# Finding the square that refutes an approximate density matrix: one C–O π bond and one lone pair of Ni(CO)₄

Ni(CO)₄, tetrahedral at the metal. Bond lengths in Å: C2–O3 1.15. We keep 4 electrons in 3 localized RHF/6-31G orbitals, and freeze the other 80. Filled in the mean field: 1 = sp(C2), 2 = π(C2–O3). Empty: 3 = π*(C2–O3).

H = Σ h_pq E_pq + ½ Σ (pq|rs) (E_pq E_rs − δ_qr E_ps), where E_pq = a†_p↑ a_q↑ + a†_p↓ a_q↓. It is defined by these rounded integrals, in units of 10 millihartree, with h_pq = h_qp and (pq|rs) = (qp|rs) = (rs|pq). Any others are zero.
h11 = −203, h22 = −198, h33 = −162, h23 = −5
(11|11) = 62, (11|22) = 36, (11|33) = 49, (22|22) = 64, (22|33) = 50, (33|33) = 54
(12|12) = 2, (13|13) = 6, (23|23) = 14
(11|23) = 10, (22|23) = −12, (33|23) = 2
(12|13) = 3

Proved bounds are rounded outwards. Means, estimates and other approximate numbers below are rounded one at a time, so a list of them can miss its exact total in the last digit, and one that shows as zero may just be small.

Several common approximations to the lowest energy E of 4 electrons aren't the energy of any state, so they can fall below E. When one does, its one- and two-electron density matrices must give a negative mean to some operator that is really nonnegative. The aim is to find a simple one, a square |A|² = A†A, since the same squares are what a rigorous lower bound would need.

## A trial state

H is small enough to diagonalize numerically, so we use the ground state and its energy to choose a short trial state, allowing up to six configurations and 20 determinants in all. For an upper bound, mix these configurations, where |2↑↓⟩ means a†_1↑ a†_1↓ a†_2↑ a†_3↓ acting on the vacuum, and so on:
φ1 = |220⟩
φ2 = |202⟩
φ3 = |022⟩
φ4 = |2↑↓⟩ − |2↓↑⟩
The determinant |220⟩ has the energy −2·203 − 2·198 + 62 + 64 + 4·36 − 2·2 = −536. By the Slater–Condon rules, the lower triangle of ⟨φi|H + 536|φj⟩ is
φ1: 0
φ2: 14, 106
φ3: 6, 2, 106
φ4: 0, 28, −6, 116
Take ψ = 100 φ1 − 14 φ2 − 5 φ3 + 3 φ4. Then ⟨ψ|H + 536|ψ⟩ = −22622 and ⟨ψ|ψ⟩ = 10239, so E ≤ −536 − 22622/10239 ≤ −538.20.

## Three approximations

For each excited configuration φk, let v be its matrix element with φ1, d its diagonal element in the matrix above, and s = ⟨φk|φk⟩. Second-order (Epstein–Nesbet) perturbation theory gives it the amplitude −v/d and lowers the energy by v²/d. Treating the excitations as independent solves each 2 × 2 problem with φ1 exactly, which lowers the energy by √((d/2s)² + v²/s) − d/2s. The coupled electron pair approximation CEPA(0) keeps the couplings between the excitations, and solves Σ_l K_kl t_l = −v_k, with K the excited configurations' block of the matrix above. Each excitation then lowers the energy by −v t. We confine all three methods to these configurations, which we picked from the single and double excitations of φ1 in the ground state.

| configuration | v | d | s | second order | independent | CEPA(0) t | −v t |
| --- | --- | --- | --- | --- | --- | --- | --- |
| φ2 | 14 | 106 | 1 | 1.85 | 1.82 | −0.139 | 1.95 |
| φ3 | 6 | 106 | 1 | 0.34 | 0.34 | −0.052 | 0.31 |
| φ4 | 0 | 116 | 2 | 0.00 | 0.00 | 0.031 | 0.00 |

The energies are about −538.19 from second-order perturbation theory, −538.16 from independent excitations and −538.26 from CEPA(0). Diagonalizing gives E ≈ −538.21 (computed, not proved), so one of them is too low. Consider CEPA(0).

## Its density matrices

The linear equations make ⟨u|H − E₁|u⟩ stationary, for u = φ1 + Σ t φ and E₁ the energy of φ1, and its value is then Σ v t. So the method's energy is Σ w ⟨u|H|u⟩ for these unnormalized vectors u and weights w, with the amplitudes rounded:
u1 = φ1 − 0.139 φ2 − 0.052 φ3 + 0.031 φ4, with w = 1
u2 = φ1, with w = −0.023947
The last weight makes Σ w ⟨u|u⟩ = 1. With these rounded amplitudes, taking the means of all one- and two-electron operators by the same rule gives the energy −538.26 and the occupations (1.995, 1.959, 0.046), after rounding. Only φ1 has a negative weight. So a square can be negative only if it is smaller on u1 than on φ1, for their lengths.

## The search

Let P_pp = a_p↓ a_p↑ and P_pq = a_q↓ a_p↑ + a_p↓ a_q↑ remove singlet pairs, let R_pq = (√2 a_q↑ a_p↑, a_q↓ a_p↑ + a_q↑ a_p↓, √2 a_q↓ a_p↓) remove a triplet pair, and let S_pq = ½ a_p† σ a_q, with σ the Pauli matrices. Write P12 for P_pq with p = 1 and q = 2, and so on, and sum a vector's square over its components. Squares of the P and R make up the D condition, those of their adjoints the Q condition, and those of the E and S the G condition. In each of the six types P, R, P†, R†, E and S, start from an operator A that annihilates φ1, and an operator B that takes φ1, or another configuration, to the same place as A takes an excited configuration. The mean of |A + cB|² is least at c = −⟨A†B⟩/⟨B†B⟩, where it is ⟨A†A⟩ − ⟨A†B⟩²/⟨B†B⟩. To find such pairs, compute these means for every A that annihilates φ1 and every B of its type that doesn't, apart from the E_pp and S_pp.

Of the 14 pairs with |⟨A†B⟩| > 0.02 and ⟨B†B⟩ > 0.1, the table has the eight with the largest ⟨A†B⟩²/⟨B†B⟩, taking at most two of each type.

| A | B | ⟨A†A⟩ | ⟨A†B⟩ | ⟨B†B⟩ | least mean |
| --- | --- | --- | --- | --- | --- |
| P33 | P22 | 0.0220 | −0.1390 | 0.9788 | 0.0023 |
| R13 | R12 | 0.1217 | 0.1601 | 5.8621 | 0.1173 |
| P22† | P33† | 0.0193 | −0.1390 | 0.9761 | −0.0005 |
| P23† | P33† | 0.0038 | −0.0620 | 0.9761 | −0.0001 |
| E13 | E31 | 0.0054 | −0.1040 | 1.9540 | −0.0001 |
| E23 | E32 | 0.0425 | −0.2780 | 1.9559 | 0.0030 |
| S13 | S31 | 0.0041 | 0.0780 | 1.4655 | −0.0001 |
| S23 | S32 | 0.0290 | 0.2085 | 1.4641 | −0.0007 |

An operator can take part in several excitations, and then it needs a partner for each. So in each type, take up to ten operators from the leading pairs, and try every set of two to four of them that has an A and a B and is connected by means above 0.02 in size. The best set is the one whose matrix of means ⟨X†Y⟩ has the lowest eigenvalue, after a penalty for each extra operator. Of the 23 sets tried, here is the best in each type, unless it has only two operators, with the lower triangle of its matrix of means.

For removing a singlet pair:
P33: 0.0220
P11: −0.0520, 0.9973
P22: −0.1390, 0.0072, 0.9788
Before rounding, its lowest eigenvalue is about −0.0003.

## A negative square

Among the best sets of each type, the most negative eigenvalue is about −0.0007, and comes from moving an electron with a spin matrix. Rounding its eigenvector gives the square
|S23 − 0.14 S32|²
Its matrix elements ⟨u|·|u⟩ in u1 and u2 are about 0.00000 and 0.02940. With their weights these add up to about −0.00070, and exact arithmetic confirms that the sum is negative. In ψ, which is a real state, the same square has the mean 0.00000.

## Result

So it is proved that no state, pure or mixed, has these density matrices: they break the G condition. The lowest eigenvalues of the whole D, Q and G matrices, in these operators, are about −0.0003, −0.0006 and −0.0010. Imposing all three conditions and minimizing gives a lower bound of about −538.21 (computed, not proved), which rules out the approximate energy too, by 0.05.

# The same method for 4 electrons in 3 orbitals of nitrous oxide

Nitrous oxide (N₂O, SMILES [N-]=[N+]=O, with its heavy atoms numbered from the left). Bond lengths in Å: N1–N2 1.10; N2–O 1.15. We keep 4 electrons in 3 localized RHF/6-31G orbitals, and freeze the other 18. Filled in the mean field: 1 = p(O), 2 = π(N1–N2). Empty: 3 = π*(N1–N2–O).

H = Σ h_pq E_pq + ½ Σ (pq|rs) (E_pq E_rs − δ_qr E_ps), where E_pq = a†_p↑ a_q↑ + a†_p↓ a_q↓. It is defined by these rounded integrals, in units of 10 millihartree, with h_pq = h_qp and (pq|rs) = (qp|rs) = (rs|pq). Any others are zero.
h11 = −191, h22 = −192, h33 = −147, h12 = −18, h13 = −2, h23 = 16
(11|11) = 68, (11|22) = 33, (11|33) = 41, (22|22) = 57, (22|33) = 55, (33|33) = 56
(12|12) = 3, (13|13) = 10, (23|23) = 16
(11|12) = 3, (11|13) = 14, (11|23) = −7, (22|13) = −9, (22|23) = −1, (33|12) = 1, (33|13) = −5, (33|23) = −2
(12|13) = 1, (12|23) = −6, (13|23) = −2

Several common approximations to the lowest energy E of 4 electrons aren't the energy of any state, so they can fall below E.

## A trial state

H is small enough to diagonalize numerically, so we use the ground state and its energy to choose a short trial state, allowing up to six configurations and 20 determinants in all. For an upper bound, mix these configurations, where |↑↓2⟩ means a†_1↑ a†_2↓ a†_3↑ a†_3↓ acting on the vacuum, and so on:
φ1 = |220⟩
φ2 = |202⟩
φ3 = |022⟩
φ4 = |↑↓2⟩ − |↓↑2⟩
The determinant |220⟩ has the energy −2·191 − 2·192 + 68 + 57 + 4·33 − 2·3 = −515. By the Slater–Condon rules, the lower triangle of ⟨φi|H + 515|φj⟩ is
φ1: 0
φ2: 16, 107
φ3: 10, 3, 138
φ4: 4, −22, −28, 192
Take ψ = 100 φ1 − 15 φ2 − 8 φ3 − 5 φ4. Then ⟨ψ|H + 515|ψ⟩ = −35113 and ⟨ψ|ψ⟩ = 10339, so E ≤ −515 − 35113/10339 ≤ −518.39.

## Three approximations

| configuration | v | d | s | second order | independent | CEPA(0) t | −v t |
| --- | --- | --- | --- | --- | --- | --- | --- |
| φ2 | 16 | 107 | 1 | 2.393 | 2.341 | −0.1577 | 2.523 |
| φ3 | 10 | 138 | 1 | 0.725 | 0.721 | −0.0793 | 0.793 |
| φ4 | 4 | 192 | 2 | 0.083 | 0.083 | −0.0505 | 0.202 |

The energies are about −518.20 from second-order perturbation theory, −518.15 from independent excitations and −518.52 from CEPA(0). Diagonalizing gives E ≈ −518.43 (computed, not proved), so one of them is too low. Consider CEPA(0).

## Its density matrices

The linear equations make ⟨u|H − E₁|u⟩ stationary, for u = φ1 + Σ t φ and E₁ the energy of φ1, and its value is then Σ v t. So the method's energy is Σ w ⟨u|H|u⟩ for these unnormalized vectors u and weights w, with the amplitudes rounded:
u1 = φ1 − 0.158 φ2 − 0.079 φ3 − 0.05 φ4, with w = 1
u2 = φ1, with w = −0.036205
With these rounded amplitudes, taking the means of all one- and two-electron operators by the same rule gives the energy −518.52 and the occupations (1.983, 1.945, 0.072), after rounding. Only φ1 has a negative weight. So a square can be negative only if it is smaller on u1 than on φ1, for their lengths.

## The search

Of the 14 pairs with |⟨A†B⟩| > 0.02 and ⟨B†B⟩ > 0.1, the table has the eight with the largest ⟨A†B⟩²/⟨B†B⟩, taking at most two of each type.

| A | B | ⟨A†A⟩ | ⟨A†B⟩ | ⟨B†B⟩ | least mean |
| --- | --- | --- | --- | --- | --- |
| P33 | P11 | 0.0362 | −0.0790 | 0.9888 | 0.0299 |
| P33 | P22 | 0.0362 | −0.1580 | 0.9700 | 0.0105 |
| P12† | P33† | 0.0100 | 0.1000 | 0.9638 | −0.0004 |
| P22† | P33† | 0.0250 | −0.1580 | 0.9638 | −0.0009 |
| E13 | E31 | 0.0175 | −0.1580 | 1.9276 | 0.0045 |
| E23 | E32 | 0.0549 | −0.3160 | 1.9276 | 0.0031 |
| S13 | S31 | 0.0131 | 0.1185 | 1.4457 | 0.0034 |
| S23 | S32 | 0.0412 | 0.2370 | 1.4457 | 0.0023 |

Of the 32 sets tried, here is the best in each type, unless it has only two operators, with the lower triangle of its matrix of means.

For removing a singlet pair:
P33: 0.0362
P11: −0.0790, 0.9888
P22: −0.1580, 0.0125, 0.9700
P12: 0.1000, 0.0158, 0.0079, 1.9376
Before rounding, its lowest eigenvalue is about −0.0009.

For adding a singlet pair:
P22†: 0.0250
P12†: −0.0158, 0.0100
P33†: −0.1580, 0.1000, 0.9638
Before rounding, its lowest eigenvalue is about −0.0013.

For moving an electron:
E23: 0.0549
E31: 0.1000, 1.9276
E32: −0.3160, 0.0000, 1.9276
Before rounding, its lowest eigenvalue is about −0.0020.

For moving an electron with a spin matrix:
S23: 0.0412
S31: −0.0750, 1.4457
S32: 0.2370, 0.0000, 1.4457
Before rounding, its lowest eigenvalue is about −0.0015.

## A negative square

Among the best sets of each type, the most negative eigenvalue is about −0.0020, and comes from moving an electron. Rounding its eigenvector gives the square
|E23 − 0.05 E31 + 0.16 E32|²
Its matrix elements ⟨u|·|u⟩ in u1 and u2 are about 0.000008 and 0.056200. With their weights these add up to about −0.00203, and exact arithmetic confirms that the sum is negative. In ψ, which is a real state, the same square has the mean 0.00019.

## Result

So it is proved that no state, pure or mixed, has these density matrices: they break the G condition. The lowest eigenvalues of the whole D, Q and G matrices, in these operators, are about −0.0009, −0.0015 and −0.0024. Imposing all three conditions and minimizing gives a lower bound of about −518.43 (computed, not proved), which rules out the approximate energy too, by 0.09.

# The same method for 5 electrons in 5 orbitals of VH(CN)₂⁻

VH(CN)₂⁻, trigonal planar at the metal. It lies in the xy plane. Bond lengths in Å: C5–N6 1.17. We keep 5 electrons in 5 localized ROHF/def2-SVP orbitals of the doublet, and freeze the other 46. Filled in the mean field: 1 = σ(C5–N6), 2 = πz(C5–N6). Half filled: 3 = dyz(V). Empty: 4 = πz*(C5–N6), 5 = σ*(C5–N6).

H = Σ h_pq E_pq + ½ Σ (pq|rs) (E_pq E_rs − δ_qr E_ps), where E_pq = a†_p↑ a_q↑ + a†_p↓ a_q↓. It is defined by these rounded integrals, in units of 5 millihartree, with h_pq = h_qp and (pq|rs) = (qp|rs) = (rs|pq). Any others are zero.
h11 = −630, h22 = −422, h33 = −220, h44 = −350, h55 = −273, h15 = 22, h23 = −9, h24 = 16, h34 = 20
(11|11) = 172, (11|22) = 118, (11|33) = 41, (11|44) = 115, (11|55) = 151, (22|22) = 103, (22|33) = 41, (22|44) = 103, (22|55) = 111, (33|33) = 142, (33|44) = 46, (33|55) = 44, (44|44) = 110, (44|55) = 115, (55|55) = 145
(12|12) = 17, (14|14) = 6, (15|15) = 30, (23|23) = 1, (24|24) = 29, (25|25) = 7, (34|34) = 2, (45|45) = 9
(11|15) = −12, (11|23) = 6, (11|24) = −9, (11|34) = −6, (22|15) = −7, (22|23) = 4, (22|24) = −8, (22|34) = −6, (33|15) = 4, (33|23) = −6, (33|24) = 8, (33|34) = 11, (44|15) = −3, (44|23) = 3, (44|24) = −3, (44|34) = −6, (55|15) = −8, (55|23) = 5, (55|24) = −5, (55|34) = −6
(12|13) = 2, (12|14) = −2, (12|25) = −1, (12|45) = 11, (13|45) = 1, (14|25) = 6, (14|35) = 1, (15|23) = −2, (15|24) = 22, (15|34) = 2, (23|24) = −3, (23|34) = −1, (24|34) = 2, (25|35) = 1

Several common approximations to the lowest energy E of 5 electrons aren't the energy of any state, so they can fall below E.

## A trial state

H is small enough to diagonalize numerically, so we use the ground state and its energy to choose a short trial state, allowing up to six configurations and 20 determinants in all. For an upper bound, mix these configurations, where |22↑00⟩ means a†_1↑ a†_1↓ a†_2↑ a†_2↓ a†_3↑ acting on the vacuum, and so on:
φ1 = |22↑00⟩
φ2 = |20↑20⟩
φ3 = |↑↑↑↓↓⟩ − 2|↑↓↑↑↓⟩ + |↑↓↑↓↑⟩ + |↓↑↑↑↓⟩ − 2|↓↑↑↓↑⟩ + |↓↓↑↑↑⟩
φ4 = |02↑02⟩
φ5 = |202↑0⟩
φ6 = |20↑02⟩
The determinant |22↑00⟩ has the energy −2·630 − 2·422 − 220 + 172 + 103 + 4·118 + 2·41 + 2·41 − 2·17 − 1 = −1448. By the Slater–Condon rules, the lower triangle of ⟨φi|H + 1448|φj⟩ is
φ1: 0
φ2: 29, 170
φ3: 132, 66, 5592
φ4: 30, 0, 66, 685
φ5: 3, −13, 6, 0, 190
φ6: 7, 9, −66, 17, 0, 453
Take ψ = 100 φ1 − 16 φ2 − 2 φ3 − 4 φ4 − 2 φ5 − φ6. Then ⟨ψ|H + 1448|ψ⟩ = −89483 and ⟨ψ|ψ⟩ = 10325, so E ≤ −1448 − 89483/10325 ≤ −1456.66.

## Three approximations

| configuration | v | d | s | second order | independent | CEPA(0) t | −v t |
| --- | --- | --- | --- | --- | --- | --- | --- |
| φ2 | 29 | 170 | 1 | 4.947 | 4.811 | −0.1636 | 4.744 |
| φ3 | 132 | 5592 | 12 | 3.116 | 3.095 | −0.02132 | 2.814 |
| φ4 | 30 | 685 | 1 | 1.314 | 1.311 | −0.0414 | 1.242 |
| φ5 | 3 | 190 | 1 | 0.047 | 0.047 | −0.0263 | 0.079 |
| φ6 | 7 | 453 | 1 | 0.108 | 0.108 | −0.01375 | 0.096 |

The energies are about −1457.53 from second-order perturbation theory, −1457.37 from independent excitations and −1456.98 from CEPA(0). Diagonalizing gives E ≈ −1456.95 (computed, not proved), so all three are too low. Consider independent excitations.

## Its density matrices

For u = φ1 + t φk, and E₁ the energy of φ1, ⟨u|H − E₁|u⟩ is 2tv + t²d. Dividing by ⟨u|u⟩ and minimizing solves the 2 × 2 problem. So the method's energy is Σ w ⟨u|H|u⟩ for these unnormalized vectors u and weights w, with the amplitudes rounded:
u1 = φ1 − 0.166 φ2, with w = 1/1.027556
u2 = φ1 − 0.023 φ3, with w = 1/1.006348
u3 = φ1 − 0.044 φ4, with w = 1/1.001936
u4 = φ1 − 0.016 φ5, with w = 1/1.000256
u5 = φ1 − 0.015 φ6, with w = 1/1.000225
u6 = φ1, with w = −4
With these rounded amplitudes, taking the means of all one- and two-electron operators by the same rule gives the energy −1457.37 and the occupations (1.990, 1.939, 1.000, 0.060, 0.011), after rounding. Only φ1 has a negative weight. So a square can be negative only if it is smaller on the other vectors, taken together, than on φ1, for their lengths.

## The search

Of the 20 pairs with |⟨A†B⟩| > 0.02 and ⟨B†B⟩ > 0.1, the table has the eight with the largest ⟨A†B⟩²/⟨B†B⟩, taking at most two of each type.

| A | B | ⟨A†A⟩ | ⟨A†B⟩ | ⟨B†B⟩ | least mean |
| --- | --- | --- | --- | --- | --- |
| P44 | P22 | 0.0268 | −0.1615 | 0.9664 | −0.0002 |
| P45 | P12 | 0.0095 | −0.1371 | 1.9384 | −0.0002 |
| R45 | R12 | 0.00315 | 0.13713 | 5.78993 | −0.0001 |
| P12† | P45† | 0.0095 | −0.1371 | 1.9386 | −0.0002 |
| P22† | P44† | 0.0273 | −0.1615 | 0.9666 | 0.0003 |
| E15 | E42 | 0.0133 | −0.1371 | 1.9423 | 0.0036 |
| E24 | E42 | 0.06335 | −0.32310 | 1.94225 | 0.0096 |
| S24 | S42 | 0.0412 | 0.2423 | 1.4504 | 0.0007 |

Of the 33 sets tried, here is the best in each type, unless it has only two operators, with the lower triangle of its matrix of means.

For moving an electron:
E15: 0.0133
E24: 0.0000, 0.0634
E42: −0.1371, −0.3231, 1.9423
E51: −0.0878, −0.1371, 0.0000, 1.9925
Before rounding, its lowest eigenvalue is about −0.0279.

For moving an electron with a spin matrix:
S15: 0.0037
S24: 0.0000, 0.0412
S42: 0.0343, 0.2423, 1.4504
S51: 0.0659, 0.0343, 0.0000, 1.4881
Before rounding, its lowest eigenvalue is about −0.0072.

## A negative square

Among the best sets of each type, the most negative eigenvalue is about −0.0279, and comes from moving an electron. Rounding its eigenvector gives the square
|E15 + 0.98 E24 + 0.23 E42 + 0.11 E51|²
Its matrix elements ⟨u|·|u⟩ in u1, u2, u3, u4, u5 and u6 are about 0.033931, 0.056053, 0.114717, 0.130252, 0.130000 and 0.130000. With their weights these add up to about −0.05659, and exact arithmetic confirms that the sum is negative. In ψ, which is a real state, the same square has the mean 0.00336.

## Result

So it is proved that no state, pure or mixed, has these density matrices: they break the G condition. The lowest eigenvalues of the whole D, Q and G matrices, in these operators, are about −0.0027, −0.0008 and −0.0282. Imposing all three conditions and minimizing gives a lower bound of about −1457.35 (computed, not proved), which rules out the approximate energy too, by 0.02.

# The same method for 5 electrons in 5 orbitals of VH(CN)₂⁻ with its V–C5 bond stretched to 2.30 Å

VH(CN)₂⁻, trigonal planar at the metal, with its V–C5 bond stretched from 2.00 to 2.30 Å. It lies in the xy plane. Bond lengths in Å: C5–N6 1.17. We keep 5 electrons in 5 localized ROHF/def2-SVP orbitals of the doublet, and freeze the other 46. Filled in the mean field: 1 = σ(C5–N6), 2 = πz(C5–N6). Half filled: 3 = dyz(V). Empty: 4 = πz*(C5–N6), 5 = σ*(C5–N6).

H = Σ h_pq E_pq + ½ Σ (pq|rs) (E_pq E_rs − δ_qr E_ps), where E_pq = a†_p↑ a_q↑ + a†_p↓ a_q↓. It is defined by these rounded integrals, in units of 5 millihartree, with h_pq = h_qp and (pq|rs) = (qp|rs) = (rs|pq). Any others are zero.
h11 = −625, h22 = −418, h33 = −209, h44 = −344, h55 = −268, h15 = 23, h23 = −7, h24 = 18, h34 = 12
(11|11) = 172, (11|22) = 119, (11|33) = 36, (11|44) = 115, (11|55) = 150, (22|22) = 103, (22|33) = 36, (22|44) = 103, (22|55) = 111, (33|33) = 146, (33|44) = 40, (33|55) = 39, (44|44) = 110, (44|55) = 115, (55|55) = 144
(12|12) = 17, (14|14) = 6, (15|15) = 30, (24|24) = 29, (25|25) = 7, (34|34) = 1, (45|45) = 9
(11|15) = −12, (11|23) = 4, (11|24) = −9, (11|34) = −4, (22|15) = −8, (22|23) = 3, (22|24) = −9, (22|34) = −3, (33|15) = 3, (33|23) = −4, (33|24) = 7, (33|34) = 7, (44|15) = −3, (44|23) = 3, (44|24) = −3, (44|34) = −3, (55|15) = −9, (55|23) = 3, (55|24) = −5, (55|34) = −4
(12|13) = 1, (12|14) = −2, (12|25) = −1, (12|45) = 11, (13|45) = 1, (14|25) = 6, (15|23) = −1, (15|24) = 22, (15|34) = 1, (23|24) = −2, (24|34) = 1

Several common approximations to the lowest energy E of 5 electrons aren't the energy of any state, so they can fall below E.

## A trial state

H is small enough to diagonalize numerically, so we use the ground state and its energy to choose a short trial state, allowing up to six configurations and 20 determinants in all. For an upper bound, mix these configurations, where |22↑00⟩ means a†_1↑ a†_1↓ a†_2↑ a†_2↓ a†_3↑ acting on the vacuum, and so on:
φ1 = |22↑00⟩
φ2 = |20↑20⟩
φ3 = |↑↑↑↓↓⟩ − 2|↑↓↑↑↓⟩ + |↑↓↑↓↑⟩ + |↓↑↑↑↓⟩ − 2|↓↑↑↓↑⟩ + |↓↓↑↑↑⟩
φ4 = |02↑02⟩
φ5 = |20↑02⟩
φ6 = |202↑0⟩
The determinant |22↑00⟩ has the energy −2·625 − 2·418 − 209 + 172 + 103 + 4·119 + 2·36 + 2·36 − 2·17 = −1434. By the Slater–Condon rules, the lower triangle of ⟨φi|H + 1434|φj⟩ is
φ1: 0
φ2: 29, 168
φ3: 132, 66, 5556
φ4: 30, 0, 66, 680
φ5: 7, 9, −66, 17, 445
φ6: 2, −8, 3, 0, 0, 187
Take ψ = 100 φ1 − 16 φ2 − 2 φ3 − 4 φ4 − φ5 − 2 φ6. Then ⟨ψ|H + 1434|ψ⟩ = −89543 and ⟨ψ|ψ⟩ = 10325, so E ≤ −1434 − 89543/10325 ≤ −1442.67.

## Three approximations

| configuration | v | d | s | second order | independent | CEPA(0) t | −v t |
| --- | --- | --- | --- | --- | --- | --- | --- |
| φ2 | 29 | 168 | 1 | 5.006 | 4.865 | −0.16426 | 4.764 |
| φ3 | 132 | 5556 | 12 | 3.136 | 3.115 | −0.02147 | 2.834 |
| φ4 | 30 | 680 | 1 | 1.324 | 1.321 | −0.0417 | 1.251 |
| φ5 | 7 | 445 | 1 | 0.110 | 0.110 | −0.014 | 0.098 |
| φ6 | 2 | 187 | 1 | 0.021 | 0.021 | −0.0174 | 0.035 |

The energies are about −1443.60 from second-order perturbation theory, −1443.43 from independent excitations and −1442.98 from CEPA(0). Diagonalizing gives E ≈ −1442.89 (computed, not proved), so all three are too low. Consider CEPA(0).

## Its density matrices

The linear equations make ⟨u|H − E₁|u⟩ stationary, for u = φ1 + Σ t φ and E₁ the energy of φ1, and its value is then Σ v t. So the method's energy is Σ w ⟨u|H|u⟩ for these unnormalized vectors u and weights w, with the amplitudes rounded:
u1 = φ1 − 0.164 φ2 − 0.021 φ3 − 0.042 φ4 − 0.014 φ5 − 0.017 φ6, with w = 1
u2 = φ1, with w = −0.034437
With these rounded amplitudes, taking the means of all one- and two-electron operators by the same rule gives the energy −1442.98 and the occupations (1.991, 1.940, 1.000, 0.059, 0.009), after rounding. Only φ1 has a negative weight. So a square can be negative only if it is smaller on u1 than on φ1, for their lengths.

## The search

Of the 20 pairs with |⟨A†B⟩| > 0.02 and ⟨B†B⟩ > 0.1, the table has the eight with the largest ⟨A†B⟩²/⟨B†B⟩, taking at most two of each type.

| A | B | ⟨A†A⟩ | ⟨A†B⟩ | ⟨B†B⟩ | least mean |
| --- | --- | --- | --- | --- | --- |
| P44 | P22 | 0.0269 | −0.1640 | 0.9673 | −0.0009 |
| P45 | P12 | 0.00794 | −0.12600 | 1.93906 | −0.0002 |
| R45 | R12 | 0.0026 | 0.1260 | 5.7960 | −0.0001 |
| P12† | P45† | 0.00794 | −0.12600 | 1.93935 | −0.0002 |
| P22† | P44† | 0.0274 | −0.1640 | 0.9675 | −0.0004 |
| E15 | E42 | 0.0115 | −0.1260 | 1.9426 | 0.0033 |
| E24 | E42 | 0.0620 | −0.3280 | 1.9426 | 0.0066 |
| S24 | S42 | 0.0412 | 0.2460 | 1.4517 | −0.0005 |

Of the 33 sets tried, here is the best in each type, unless it has only two operators, with the lower triangle of its matrix of means.

For moving an electron:
E24: 0.0620
E42: −0.3280, 1.9426
E51: −0.1260, 0.0260, 1.9934
Before rounding, its lowest eigenvalue is about −0.0008.

For moving an electron with a spin matrix:
S24: 0.0412
S42: 0.2460, 1.4517
S51: 0.0315, 0.0065, 1.4898
Before rounding, its lowest eigenvalue is about −0.0011.

## A negative square

Among the best sets of each type, the most negative eigenvalue is about −0.0011, and comes from moving an electron with a spin matrix. Rounding its eigenvector gives the square
|S24 − 0.17 S42 − 0.02 S51|²
Its matrix elements ⟨u|·|u⟩ in u1 and u2 are about 0.00043 and 0.04395. With their weights these add up to about −0.00108, and exact arithmetic confirms that the sum is negative. In ψ, which is a real state, the same square has the mean 0.00057.

## Result

So it is proved that no state, pure or mixed, has these density matrices: they break the G condition. The lowest eigenvalues of the whole D, Q and G matrices, in these operators, are about −0.0009, −0.0009 and −0.0013. Imposing all three conditions and minimizing gives a lower bound of about −1443.18 (computed, not proved), which is 0.20 below the approximate energy. So these squares rule out the method's density matrices, but this bound doesn't rule out its energy.

# The same method for 5 electrons in 5 orbitals of VH(CN)₂⁻ with its V–C5 bond stretched to 4.45 Å

VH(CN)₂⁻, trigonal planar at the metal, with its V–C5 bond stretched from 2.00 to 4.45 Å. Bond lengths in Å: C5–N6 1.17. We keep 5 electrons in 5 localized ROHF/def2-SVP orbitals of the doublet, and freeze the other 46. Filled in the mean field: 1 = σ(C5–N6), 2 = π(C5–N6). Half filled: 3 = d(V). Empty: 4 = π*(C5–N6), 5 = σ*(C5–N6).

H = Σ h_pq E_pq + ½ Σ (pq|rs) (E_pq E_rs − δ_qr E_ps), where E_pq = a†_p↑ a_q↑ + a†_p↓ a_q↓. It is defined by these rounded integrals, in units of 5 millihartree, with h_pq = h_qp and (pq|rs) = (qp|rs) = (rs|pq). Any others are zero.
h11 = −594, h22 = −388, h33 = −171, h44 = −308, h55 = −232, h15 = 28, h24 = 25
(11|11) = 173, (11|22) = 119, (11|33) = 21, (11|44) = 115, (11|55) = 149, (22|22) = 104, (22|33) = 21, (22|44) = 102, (22|55) = 111, (33|33) = 150, (33|44) = 22, (33|55) = 22, (44|44) = 110, (44|55) = 114, (55|55) = 142
(12|12) = 17, (14|14) = 6, (15|15) = 29, (24|24) = 29, (25|25) = 7, (45|45) = 9
(11|15) = −12, (11|24) = −9, (22|15) = −9, (22|24) = −11, (33|15) = 1, (33|24) = 2, (44|15) = −2, (44|24) = −1, (55|15) = −8, (55|24) = −5
(12|14) = −2, (12|25) = −1, (12|45) = 11, (14|25) = 6, (15|24) = 22

Several common approximations to the lowest energy E of 5 electrons aren't the energy of any state, so they can fall below E.

## A trial state

H is small enough to diagonalize numerically, so we use the ground state and its energy to choose a short trial state, allowing up to six configurations and 20 determinants in all. For an upper bound, mix these configurations, where |2↑↑↓0⟩ means a†_1↑ a†_1↓ a†_2↑ a†_3↑ a†_4↓ acting on the vacuum, and so on:
φ1 = |22↑00⟩
φ2 = |20↑20⟩
φ3 = |↑↑↑↓↓⟩ − 2|↑↓↑↑↓⟩ + |↑↓↑↓↑⟩ + |↓↑↑↑↓⟩ − 2|↓↑↑↓↑⟩ + |↓↓↑↑↑⟩
φ4 = |02↑02⟩
φ5 = |20↑02⟩
φ6 = |2↑↑↓0⟩ − |2↓↑↑0⟩
The determinant |22↑00⟩ has the energy −2·594 − 2·388 − 171 + 173 + 104 + 4·119 + 2·21 + 2·21 − 2·17 = −1332. By the Slater–Condon rules, the lower triangle of ⟨φi|H + 1332|φj⟩ is
φ1: 0
φ2: 29, 174
φ3: 132, 66, 5568
φ4: 29, 0, 66, 683
φ5: 7, 9, −66, 17, 448
φ6: 0, −20, −42, 0, 0, 222
Take ψ = 100 φ1 − 15 φ2 − 2 φ3 − 4 φ4 − φ5 − 2 φ6. Then ⟨ψ|H + 1332|ψ⟩ = −87092 and ⟨ψ|ψ⟩ = 10298, so E ≤ −1332 − 87092/10298 ≤ −1340.45.

## Three approximations

| configuration | v | d | s | second order | independent | CEPA(0) t | −v t |
| --- | --- | --- | --- | --- | --- | --- | --- |
| φ2 | 29 | 174 | 1 | 4.833 | 4.706 | −0.15985 | 4.636 |
| φ3 | 132 | 5568 | 12 | 3.129 | 3.108 | −0.021644 | 2.857 |
| φ4 | 29 | 683 | 1 | 1.231 | 1.229 | −0.04002 | 1.161 |
| φ5 | 7 | 448 | 1 | 0.109 | 0.109 | −0.0141 | 0.099 |
| φ6 | 0 | 222 | 2 | 0.000 | 0.000 | −0.018 | 0.000 |

The energies are about −1341.30 from second-order perturbation theory, −1341.15 from independent excitations and −1340.75 from CEPA(0). Diagonalizing gives E ≈ −1340.63 (computed, not proved), so all three are too low. Consider CEPA(0).

## Its density matrices

The linear equations make ⟨u|H − E₁|u⟩ stationary, for u = φ1 + Σ t φ and E₁ the energy of φ1, and its value is then Σ v t. So the method's energy is Σ w ⟨u|H|u⟩ for these unnormalized vectors u and weights w, with the amplitudes rounded:
u1 = φ1 − 0.16 φ2 − 0.022 φ3 − 0.04 φ4 − 0.014 φ5 − 0.018 φ6, with w = 1
u2 = φ1, with w = −0.033852
With these rounded amplitudes, taking the means of all one- and two-electron operators by the same rule gives the energy −1340.75 and the occupations (1.991, 1.942, 1.000, 0.058, 0.009), after rounding. Only φ1 has a negative weight. So a square can be negative only if it is smaller on u1 than on φ1, for their lengths.

## The search

Of the 32 pairs with |⟨A†B⟩| > 0.02 and ⟨B†B⟩ > 0.1, the table has the eight with the largest ⟨A†B⟩²/⟨B†B⟩, taking at most two of each type.

| A | B | ⟨A†A⟩ | ⟨A†B⟩ | ⟨B†B⟩ | least mean |
| --- | --- | --- | --- | --- | --- |
| P44 | P22 | 0.0256 | −0.1600 | 0.9677 | −0.0009 |
| P45 | P12 | 0.0087 | −0.1320 | 1.9417 | −0.0003 |
| R45 | R12 | 0.0029 | 0.1320 | 5.8017 | −0.0001 |
| P12† | P45† | 0.0087 | −0.1320 | 1.9417 | −0.0003 |
| P22† | P44† | 0.025796 | −0.160000 | 0.967944 | −0.0007 |
| E15 | E42 | 0.01191 | −0.13200 | 1.94550 | 0.0030 |
| E24 | E42 | 0.0612 | −0.3200 | 1.9455 | 0.0086 |
| S24 | S42 | 0.03913 | 0.24000 | 1.45235 | −0.0005 |

Of the 58 sets tried, here is the best in each type, unless it has only two operators, with the lower triangle of its matrix of means.

For moving an electron:
E15: 0.0119
E24: 0.0264, 0.0612
E42: −0.1320, −0.3200, 1.9455
E51: −0.0800, −0.1320, 0.0264, 1.9935
Before rounding, its lowest eigenvalue is about −0.0003.

For moving an electron with a spin matrix:
S24: 0.0391
S42: 0.2400, 1.4523
S51: 0.0330, 0.0066, 1.4893
Before rounding, its lowest eigenvalue is about −0.0012.

## A negative square

Among the best sets of each type, the most negative eigenvalue is about −0.0012, and comes from moving an electron with a spin matrix. Rounding its eigenvector gives the square
|S24 − 0.17 S42 − 0.02 S51|²
Its matrix elements ⟨u|·|u⟩ in u1 and u2 are about 0.00031 and 0.04395. With their weights these add up to about −0.00118, and exact arithmetic confirms that the sum is negative. In ψ, which is a real state, the same square has the mean 0.00072.

## Result

So it is proved that no state, pure or mixed, has these density matrices: they break the G condition. The lowest eigenvalues of the whole D, Q and G matrices, in these operators, are about −0.0008, −0.0008 and −0.0012. Imposing all three conditions and minimizing gives a lower bound of about −1340.85 (computed, not proved), which is 0.10 below the approximate energy. So these squares rule out the method's density matrices, but this bound doesn't rule out its energy.